An SU(N) antiferromagnet on a graph of six sites and eleven bonds

Each site has one of N colours A, B, …, and Pᵢⱼ swaps two sites. Enclose the lowest eigenvalue E₀ of
  (a) H = 2P₁₂ + 2P₁₃ + 3P₂₃ + 2P₂₄ + 2P₂₅ + 2P₂₆ + 2P₃₄ + 2P₃₅ + 2P₃₆ + 3P₄₆ + P₅₆, with N = 3
  (b) H = P₁₂ + P₁₃ + P₂₃ + P₂₄ + P₂₅ + 3P₂₆ + P₃₄ + P₃₅ + 3P₃₆ + 3P₄₆ + 3P₅₆, with N = 4

(a) Each swap is ±1, so E₀ ≥ −23. A group of sites is classified by Young diagrams of at most N rows, written by their row lengths. The sum of the swaps of a new site with the group equals the content of the new box, its column minus its row (Jucys and Murphy). Too few colours forbid the lowest contents. All the swaps within a group add up to the sum of its contents. The swaps of two new sites with a group add up to their two contents minus their own swap, which must be 1 if their boxes share a row and −1 if they share a column. Split H into the left sides of
  (1/4)(P₁₂ + P₁₃ + P₂₄ + P₃₄) ≥ −1/2: adding 1 and 4 to {2, 3} gives at least 1 − 2 − 1 from (1, 1), −1 + 0 − 1 from (2)
  (3/2)(P₁₂ + P₁₃ + P₂₅ + P₃₅) ≥ −3: adding 1 and 5 to {2, 3} gives at least 1 − 2 − 1 from (1, 1), −1 + 0 − 1 from (2)
  (1/4)(P₁₂ + P₁₃ + P₂₆ + P₃₆) ≥ −1/2: adding 1 and 6 to {2, 3} gives at least 1 − 2 − 1 from (1, 1), −1 + 0 − 1 from (2)
  (3/4)(P₂₃ + P₂₄ + P₃₆ + P₄₆) ≥ −3/2: adding 2 and 6 to {3, 4} gives at least 1 − 2 − 1 from (1, 1), −1 + 0 − 1 from (2)
  (3/4)(P₂₃ + P₂₆ + P₃₄ + P₄₆) ≥ −3/2: adding 2 and 4 to {3, 6} gives at least 1 − 2 − 1 from (1, 1), −1 + 0 − 1 from (2)
  (1/2)(P₂₃ + P₂₄ + P₂₅ + P₃₆ + P₄₆ + P₅₆) ≥ −3/2: adding 2 and 6 to {3, 4, 5} gives at least 1 + 2 − 1 from (1, 1, 1), 0 − 2 − 1 from (2, 1), −1 + 0 − 1 from (3)
  (1/2)(P₂₃ + P₃₄ + P₃₅ + P₂₆ + P₄₆ + P₅₆) ≥ −3/2: adding 3 and 6 to {2, 4, 5} gives at least 1 + 2 − 1 from (1, 1, 1), 0 − 2 − 1 from (2, 1), −1 + 0 − 1 from (3)
  (1/2)(P₂₃ + P₂₄ + P₂₆ + P₃₄ + P₃₆ + P₄₆) ≥ −1: the narrowest diagram has contents 0, −1, −2, 1
The shared terms add up: 1/4 + 3/2 + 1/4 = 2 for P₁₂, P₁₃; 1/4 + 3/4 + 1/2 + 1/2 = 2 for P₂₄, P₃₄, P₂₆, P₃₆; 3/2 + 1/2 = 2 for P₂₅, P₃₅; 3/4 + 3/4 + 1/2 + 1/2 + 1/2 = 3 for P₂₃, P₄₆; 1/2 + 1/2 = 1 for P₅₆. So E₀ ≥ −11.

For an upper bound, take the antisymmetric states of colours ABC on sites 1, 2 and 3; ABC on sites 4, 5 and 6. A swap is −1 within a group, and between groups its mean is the chance that the two colours agree. So ⟨H⟩ = 2·(−1) + 2·(−1) + 3·(−1) + 2·(1/3) + 2·(1/3) + 2·(1/3) + 2·(1/3) + 2·(1/3) + 2·(1/3) + 3·(−1) − 1 = −7.

Hence −11 ≤ E₀ ≤ −7, a gap of 27% of the trial energy's depth below the spectrum's mean (at 23/3). Numerically (uncertified) E₀ ≈ −7.6458, so the lower bound has 84% of the slack.

(b) Each swap is ±1, so E₀ ≥ −19. Split H into the left sides of
  (1/2)(P₂₃ + P₂₄ + P₂₅ + P₃₆ + P₄₆ + P₅₆) ≥ −2: adding 2 and 6 to {3, 4, 5} gives at least 1 − 3 − 1 from (1, 1, 1), −2 − 3 + 1 from (2, 1), −1 + 0 − 1 from (3)
  (1/2)(P₁₂ + P₂₄ + P₂₅ + P₂₆ + P₁₃ + P₃₄ + P₃₅ + P₃₆) ≥ −2: adding 2 and 3 to {1, 4, 5, 6} gives at least 1 + 2 − 1 from (1, 1, 1, 1), 0 − 3 − 1 from (2, 1, 1), −2 − 1 − 1 from (2, 2), −2 − 3 + 1 from (3, 1), −1 + 0 − 1 from (4)
  (1/2)(P₂₃ + P₃₄ + P₃₅ + P₂₆ + P₄₆ + P₅₆) ≥ −2: adding 3 and 6 to {2, 4, 5} gives at least 1 − 3 − 1 from (1, 1, 1), −2 − 3 + 1 from (2, 1), −1 + 0 − 1 from (3)
  2(P₂₆ + P₃₆ + P₄₆ + P₅₆) ≥ −6: site 6's box has content at least 1 − N = −3
  (1/2)P₁₂ + (1/2)P₁₃ ≥ −1
Here 1/2 + 1/2 = 1 for P₁₂, P₁₃, P₂₃, P₂₄, P₂₅, P₃₄, P₃₅; 1/2 + 1/2 + 2 = 3 for P₃₆, P₄₆, P₅₆, P₂₆. So E₀ ≥ −13.

For an upper bound, take the antisymmetric states of colours AD on sites 1 and 5; ABCD on sites 2, 3, 4 and 6. So ⟨H⟩ = 1/4 + 1/4 − 1 − 1 + 1/4 + 3·(−1) − 1 + 1/4 + 3·(−1) + 3·(−1) + 3·(1/4) = −41/4 = −10.25.

Hence −13 ≤ E₀ ≤ −10.25, a gap of 18% of the trial energy's depth below the spectrum's mean (at 19/4). Numerically E₀ ≈ −11.8400, so the upper bound has 58% of the slack.